A two-dimensional donor with Rashba and Dresselhaus couplings, in an in-plane Zeeman field

In effective atomic units, H = ½p² + 1.75σ_xp_y − 1.25σ_yp_x − 0.25σ_x − 1/r, with Pauli matrices σ. The Rashba and Dresselhaus constants are 1.5 and 0.25, with x along [110]. Enclose E, the lowest level with even parity under x → −x combined with σ_x, in the 2D continuum.

Bounds, including intermediate ones, are rounded outwards (lower ones down, upper ones up), and each ε up to which W ≥ 0 is proved is rounded down. Gaps and percentages come from the printed numbers.

Without the attraction, H₀ has the lowest band ½p² − √((1.75p_y − 0.25)² + (1.25p_x)²). At its minimum the spin lies along the field, and the energy is E₀ = −1.75²/2 − 0.25 = −57/32. Below, a label (m, spin) stands for its normalized projection on the mirror sector, so that m = 0 with ↑ has the spinor (|↑⟩ + |↓⟩)/√2.

Absorbing the coupling into a matrix gauge field costs at most (1.5625 + 3.0625)/2, so the diamagnetic inequality gives E ≥ −2 − 2.3125 − 0.25 = −4.5625. Giving 0.265p² to the attraction puts its lowest level in this sector, n = 1/2, at −2/0.53. Then the band of H₀ − 0.265p² starts at −1.75²/0.94 − 0.25 ≥ −3.508. Together, E ≥ −7.282. From above, the trial function e^(−λr) with n, m, spin = 1/2, 0, ↑ has ⟨H⟩ = 0.5λ² − 2λ − 0.25, and λ = 2 gives E ≤ −2.25.

To prove E ≥ ε, show that H − ε has no negative eigenvalue. For a share t of the kinetic energy, write H − ε = [t(p² + λ²)/2 − 1/r] + W. The bracket is diagonal in the Sturmians, which are Coulomb functions with the common exponent λ and ⟨1/r⟩ = 1. Its entries are tλn − 1, with n = radial nodes + |m| + ½, so only the first few are negative. If W ≥ 0, then W ≥ WP(PWP)⁻¹PW for any projector P (Aronszajn), and with P on a few Sturmians that leaves a finite matrix. For one function φ, with w = ⟨s, Wφ⟩ on each Sturmian s, the determinant changes sign, so that one negative eigenvalue is lifted, if ⟨φ, Wφ⟩ + Σw²/(tλn − 1) < 0. Sturmians left out of a table have w = 0.

Take t = 0.43, λ = 3 and ε = −4.88. Then the band of H₀ − 0.215p² starts at −1.75²/1.14 − 0.25 ≥ −2.93641. That is at least ε + tλ²/2 = −2.945, so W ≥ 0. For the single Sturmian φ with n, m, spin = 1/2, 0, ↑,
  Wφ = [0.855/r + 0.38 + 1.75σ_xp_y − 1.25σ_yp_x − 0.25σ_x]φ.
The table has each operator's element between s and φ at λ = 1. By scaling, w is their sum with the weights 0.38/3 ≈ 0.12667, 1.75, −1.25 and −0.25/3 ≈ −0.083333, plus 0.855 for s = φ.
s (n, m, spin) | overlap | σ_xp_y | σ_yp_x | σ_x | w | tλn − 1 | w²/(tλn − 1)
1/2, 0, ↑ | 1/2 | 0 | 0 | 1/2 | 0.8767 | −0.355 | −2.165
3/2, 0, ↑ | −1/2 | 0 | 0 | −1/2 | −0.02167 | 0.935 | 5.0e-4
3/2, 1, ↑ | 0 | √2/4 | √2/4 | 0 | 0.1768 | 0.935 | 0.03343
3/2, 1, ↓ | 0 | √2/4 | −√2/4 | 0 | 1.061 | 0.935 | 1.204
The last column and ⟨φ, Wφ⟩ = 0.8767 add up to −0.050 < 0. That lifts the bracket's only negative entry, so E ≥ −4.88.

A mixture φ = Σ c·s does better, at t = 0.35, λ = 3 and ε = −4.31. Then the band of H₀ − 0.175p² starts at −1.75²/1.3 − 0.25 = −271/104. That covers ε + tλ²/2 = −2.735. With ⟨X⟩ for ⟨s, Xφ⟩ at λ = 3,
  w = ⟨s, Wφ⟩ = 1.95·n·c − 0.19⟨1⟩ + 1.75⟨σ_xp_y⟩ − 1.25⟨σ_yp_x⟩ − 0.25⟨σ_x⟩.
s (n, m, spin) | c | ⟨1⟩ | ⟨σ_xp_y⟩ | ⟨σ_yp_x⟩ | ⟨σ_x⟩ | w | tλn − 1 | w²/(tλn − 1)
1/2, 0, ↑ | 20 | 3.3333 | −2.4749 | 1.7678 | 3.3333 | 11.493 | −0.475 | −278.08
3/2, 0, ↑ | 0 | −3.3333 | 0 | 0 | −3.3333 | 1.4667 | 0.575 | 3.7412
3/2, 1, ↑ | −1 | −0.50000 | 7.0711 | 7.0711 | −3.0000 | 1.4556 | 0.575 | 3.6848
3/2, 1, ↓ | −6 | −3.0000 | 7.0711 | −7.0711 | −0.50000 | 4.3583 | 0.575 | 33.034
5/2, 0, ↑ | 0 | 0 | 2.4749 | −1.7678 | 0 | 6.5408 | 1.625 | 26.327
5/2, 1, ↑ | 0 | 0.28868 | 0 | 0 | 1.7321 | −0.48787 | 1.625 | 0.146
5/2, 1, ↓ | 0 | 1.73205 | 0 | 0 | 0.288675 | −0.40126 | 1.625 | 0.0991
5/2, 2, ↑ | 0 | 0 | −5.1962 | −5.1962 | 0 | −2.5981 | 1.625 | 4.1539
5/2, 2, ↓ | 0 | 0 | −0.86603 | 0.86603 | 0 | −2.5981 | 1.625 | 4.1539
Here Σ cw = 202.3 and the last column sums to −202.7. Their total is negative, so E ≥ −4.31.

Now P takes all Sturmians with n ≤ N. The upper bound is Rayleigh–Ritz's in the same shells, with its own λ, and both are checked in interval arithmetic.
N | functions | λ | t | lower | upper | gap/binding | seconds, given λ
1/2 | 1 | 3 | 0.43 | −4.88 | −2.2 | 1.1 | 0.009
3/2 | 4 | 2.9 | 0.37 | −4.27 | −3.96 | 0.13 | 0.009
5/2 | 9 | 2.9 | 0.36 | −4.163 | −4.114 | 0.021 | 0.009
9/2 | 25 | 2.9 | 0.358 | −4.14542 | −4.14456 | 3.6e-4 | 0.01
13/2 | 49 | 2.9 | 0.358 | −4.1451316 | −4.1451170 | 6.2e-6 | 0.02
19/2 | 100 | 2.9 | 0.35 | −4.145126837 | −4.145126803 | 1.4e-8 | 0.02
The binding energy obeys 2.363876803 ≤ E₀ − E ≤ 2.363876837, and relative gaps use its lower end. The earlier lower bounds fall short of the best upper one by 18% (diamagnetic inequality), 133% (shared kinetic energy), 31% (one-function projection) and 7.0% (mixture).

Perturbation theory from −2 adds −0.25 at first order, and −2.3125 (|m| = 1) at second order. Its total, −4.563, is below the best lower bound by 18% of the binding energy.

Keeping only the lowest angular momenta, at N = 9/2 and the same λ, with t searched afresh:
max abs(m) | its weight in ψ at N = 19/2 (uncertified) | lower | upper
0 | 0.6992 | −4.85 | −2.2
1 | 0.2839 | −4.188 | −4.081
2 | 0.0148 | −4.1495 | −4.1355
3 | 0.0020 | −4.14556 | −4.14416

At N = 9/2 and λ = 2.9, a small t leaves more Sturmians with tλn < 1, and a large t makes W ≥ 0 fail sooner:
t | 1/(tλ) | W ≥ 0 is proved up to ε = | lower
0.04 | 8.62 | −2.014 | none found
0.09 | 3.83 | −2.312 | −4.158
0.2 | 1.72 | −3.006 | −4.1468
0.358 | 0.963 | −4.141 | −4.14542
0.67 | 0.515 | −7.708 | −7.71

The best Ritz function's moments (uncertified), with the first trial's in brackets, are ⟨1/r⟩ ≈ 4.36 (4.00), ⟨r⟩ ≈ 0.444 (0.500), ⟨σ_xp_y⟩ ≈ −1.52 (0), ⟨σ_yp_x⟩ ≈ 0.657 (0) and ⟨σ_x⟩ ≈ 0.881 (1.00).

Other levels, bounded the same way:
sector | level | lower | upper | level − E ≥ | ≤
odd mirror parity | 1 | −3.7200 | −3.7199 | 0.4251 | 0.4253

Varying the Zeeman field:
Zeeman field | E₀ | binding at least | at most
0 | −49/32 | 2.3969 | 2.3970
0.125 | −53/32 | 2.3795 | 2.3796
0.25 | −57/32 | 2.3638 | 2.3639
0.5 | −65/32 | 2.3368 | 2.3369
1 | −81/32 | 2.2947 | 2.2948